Sums of squares for the gap of a qutrit chain with a matrix-product ground state

On an infinite chain with the states |0⟩, |1⟩, |2⟩, Ω has amplitudes ⋯A(s₁)A(s₂)⋯, where
A(0) = [[1,−1], [2,−1]]
A(1) = [[1,1], [−1,1]]
A(2) = [[1,1], [−1,−2]]
In H = Σhᵢ, each h projects 2 adjacent sites on the kernel of their density matrix in Ω. Bound the bulk gap Δ.

All bounds are rounded outwards (lower ones down, upper ones up). The percentage width comes from the printed bounds, as does the factor after “at least”, which is rounded down.

The entries of A(s₁)A(s₂) give the 2-site states that occur in Ω:
(1,1): −|00⟩ + 2|01⟩ + 2|02⟩ + 3|10⟩ + 3|20⟩
(1,2): 3|02⟩ − 2|10⟩ + 2|11⟩ − |12⟩ − 2|20⟩ + 2|21⟩ − |22⟩
(2,1): 3|01⟩ + 3|02⟩ + |10⟩ − 2|11⟩ − 2|12⟩ − 5|20⟩ + |21⟩ + |22⟩
(2,2): −|00⟩ + |01⟩ + 4|02⟩ − 3|12⟩ + 3|20⟩ − 3|21⟩ + 3|22⟩
They span 4 of 9 dimensions. Products of length 2 span all 2×2 matrices and 3 sites have exactly 4 zero-energy states. So on any longer stretch those differ only by their end indices, and Ω is the infinite chain's only one. The range of h is the orthogonal complement, spanned by these vectors:
|01⟩ − |02⟩ + |11⟩ − |12⟩
|10⟩ + 2|11⟩ + |12⟩ − |20⟩ − |21⟩ + |22⟩
|01⟩ − |02⟩ − |10⟩ + |20⟩ + 3|21⟩ + 3|22⟩
3|00⟩ − 3|01⟩ + 3|10⟩ + |11⟩ − 2|12⟩ + 2|21⟩ + 2|22⟩
6|00⟩ + 2|01⟩ + |02⟩ − |10⟩ + 2|12⟩ + |20⟩ + |22⟩

The transfer map E(X) = ΣA(s)XA(s)ᵀ is [[3,1,1,3], [0,−2,−4,0], [0,−4,−2,0], [6,−1,−1,6]] on X₁₁,X₁₂,X₂₁,X₂₂. From (x + 6)x(x − 2)(x − 9) = 0 its top eigenvalue is λ = 9, with left eigenvector L = diag(1, 1) and right R = diag(1, 2). The next in modulus is −6, so the correlation length is 2.47.

One site has density matrix [[9,−5,1], [−5,6,0], [1,0,12]]/27. A single mode Σₓe^(ikx)(Oₓ − ⟨O⟩)Ω is orthogonal to Ω, so Δ is at most its energy f/S, where f and S are the Fourier sums over all x of ⟨O₀†HOₓ⟩ and of the connected Cₓ = ⟨O₀†Oₓ⟩:
O | ⟨O⟩ | C₀, C₁, C₂ | f | k | S | Δ ≤
|0⟩⟨0| | 1/3 | 2/9, −8/81, 56/729 | 0.130 − 0.0283 cos k | π | 214/243 | 0.180
|0⟩⟨1| | −5/27 | 137/729, 2/729, 11/729 | 0.210 + 0.00968 cos k | π | 0.255 | 0.786
|0⟩⟨2| | 1/27 | 323/729, 8/729, 10/729 | 0.695 − 0.00540 cos k | 0 | 0.487 | 1.42
|1⟩⟨0| | −5/27 | 218/729, 2/729, 11/729 | 0.402 + 0.0273 cos k | π | 0.366 | 1.03
|1⟩⟨1| | 2/9 | 14/81, 0, 0 | 0.227 − 0.0201 cos k | 0 | 14/81 | 1.20
|1⟩⟨2| | 0 | 4/9, 4/81, 14/729 | 0.3972 + 0.03693 cos k | 0 | 0.5775 | 0.752
|2⟩⟨0| | 1/27 | 242/729, 8/729, 10/729 | 0.499 − 0.00167 cos k | 0 | 0.376 | 1.33
|2⟩⟨1| | 0 | 2/9, 4/81, 14/729 | 0.21184 + 0.080849 cos k | π | 542/2673 | 0.647
|2⟩⟨2| | 4/9 | 20/81, −1/9, 70/729 | 0.118 + 0.00324 cos k | π | 254/243 | 0.110
Optimizing a plane wave of one tensor B that replaces the A's on 1, 2, 3, 4, 5 sites (8, 24, 72, 216, 648 parameters, 2 s) gives Δ ≤ 0.0457, 0.0445, 0.0444, 0.0443, 0.0443 at k = π.

Lower bounds. Let εₘ be the least nonzero level of m consecutive terms with open ends. Terms more than 1 apart commute, so their products are ≥ 0, and ‖h‖ ≤ 1. Squaring the block and adding its translates, as Knabe did, then gives Δ ≥ (mεₘ − 1)/(m − 1), which no length below makes positive. More flexibly, a semidefinite program makes Σᵢⱼhᵢhⱼ/(m − |i − j|) − γΣhᵢ/m + Y⊗1 − 1⊗Y ≥ 0 on the block, where Y acts on the excited states of m − 1 terms, within each class of strings that they connect. Over all translates Y cancels and only distant products are missing, so H² ≥ γH and Δ ≥ γ.
m | largest matrix | εₘ ≥ | unknowns in Y | γ | seconds
2 | 27 | 0.1915 | 15 | fails (≈ −0.17) | 0.01
3 | 81 | 0.1624 | 276 | 0.0341 | 0.1
4 | 243 | 0.1256 | 3003 | 0.0429 | 9.7

What mattered at m = 3. Each version of that inequality is limited by a worst block state (uncertified), whose products at distance 0, 1, … add up to about the best γ, in units of its energy. With Y = 0 it has 40, 50, 10% of its energy on successive terms, whereas Y forces equal shares.
version | products by distance | γ
Y = 0 | 1.000, −1.258, 0.008 | none
no products beyond distance 1 | 1.000, −1.071 | none
full | 1.0000, −0.9821, 0.0162 | 0.0341

So 0.0429 ≤ Δ ≤ 0.0443, a width of 3.2% of the upper bound. The level ε₄ exceeds Δ by a factor of at least 2.8. A ring of 9 sites has gap 0.0758 (uncertified), but these bounds are for the infinite chain.